Particular solutions in a convex pentagon

The vertices are A(0, 0), B(3, 0), C(3, 2), D(1, 3) and E(0, 2), anticlockwise. Enclose the lowest eigenvalues of the continuum −∇² with hard walls.

Bounds are rounded outwards (lower ones down, upper ones up), and the relative error ε is rounded up.

In polar coordinates about a corner, with θ = 0 on the next side and continuous across the polygon, write [ν] = J_ν(1.61r) sin νθ. If ν is a multiple of 180°/angle, this vanishes on both adjacent sides. The sum u of the terms below solves −∇²u = 1.61²u exactly, and is fitted to be small on the walls. Every fit starts from an accurate finite-element estimate of the level.

corner | angle | terms | r, θ at (1.4, 1.4) | value there
A | 90° | −4.13[2] − 0.11[4] | 1.980, 45.0° | −1.999
B | 90° | 3.85[2] + 2.54[4] | 2.126, 48.8° | 1.655
C | 116.57° | 1.33[1.544] + 0.64[3.088] + 4.9[4.633] | 1.709, 47.1° | 0.594
D | 108.43° | 0.11[1.660] + 5.79[3.320] | 1.649, 59.0° | −0.238
E | 135° | 0.95[4/3] + 2[8/3] − 6.73[4] | 1.523, 66.8° | 0.991

side | u at its midpoint, corner by corner | proved bound on its size along the side
AB | 0.1140 − 0.0412 − 0.0816 = −0.0088 | 0.0093
BC | −0.0792 − 2.1379 + 2.2131 = −0.0040 | 0.011
CD | 0.045 + 1.550 − 1.602 = −0.007 | 0.035
DE | −0.512 − 0.661 + 1.186 = 0.013 | 0.026
EA | −0.9290 − 0.8295 + 1.7620 = 0.0035 | 0.018

On the disc of radius 1.25 about (1.4, 1.4), the angular mean of u is 1.003 J₀(1.61r), whose square integrates to 1.003²π×1.25²(J₀² + J₁²), with J₀ = 0.217 and J₁ = 0.576 at the rim. So ‖u‖ ≥ 1.36. Then ε = (wall maximum)√area/‖u‖ ≤ 0.035√7.5/1.36 ≤ 0.071, and Moler–Payne puts a level between 1.61²/(1 ± ε), in [2.42, 2.80]. It is λ₁, since finite elements prove λ₂ ≥ 5.98. Longer sums, with the wavenumber refitted, give:

terms | relative error ε | lower | upper | time
16 | 0.0023 | 2.588 | 2.601 | 0.1 s
24 | 0.00013 | 2.59455 | 2.59524 | 0.2 s
32 | 2.9×10⁻⁶ | 2.594886 | 2.594902 | 0.2 s
40 | 3.5×10⁻⁸ | 2.59489420 | 2.59489440 | 0.4 s

With one corner left out and all 32 terms placed at the others, ε is 0.013 without E (ν = 4/3), 0.0067 without C (ν = 1.544), 0.0039 without D (ν = 1.660), 5.3×10⁻⁵ without B (ν = 2) and 8.5×10⁻⁶ without A (ν = 2).

Higher levels are enclosed in the same way, and numbered by finite-element bounds on their neighbours.

level | the one before ≤ | the next ≥ | ε, 40 terms | enclosure
2 | 2.60 | 6.87 | 6.8×10⁻⁷ | 6.0289447 to 6.0289530
3 | 6.03 | 10.7 | 7.6×10⁻⁷ | 6.933651 to 6.933663
4 | 6.94 | 11.4 | 9.6×10⁻⁶ | 10.93570 to 10.93592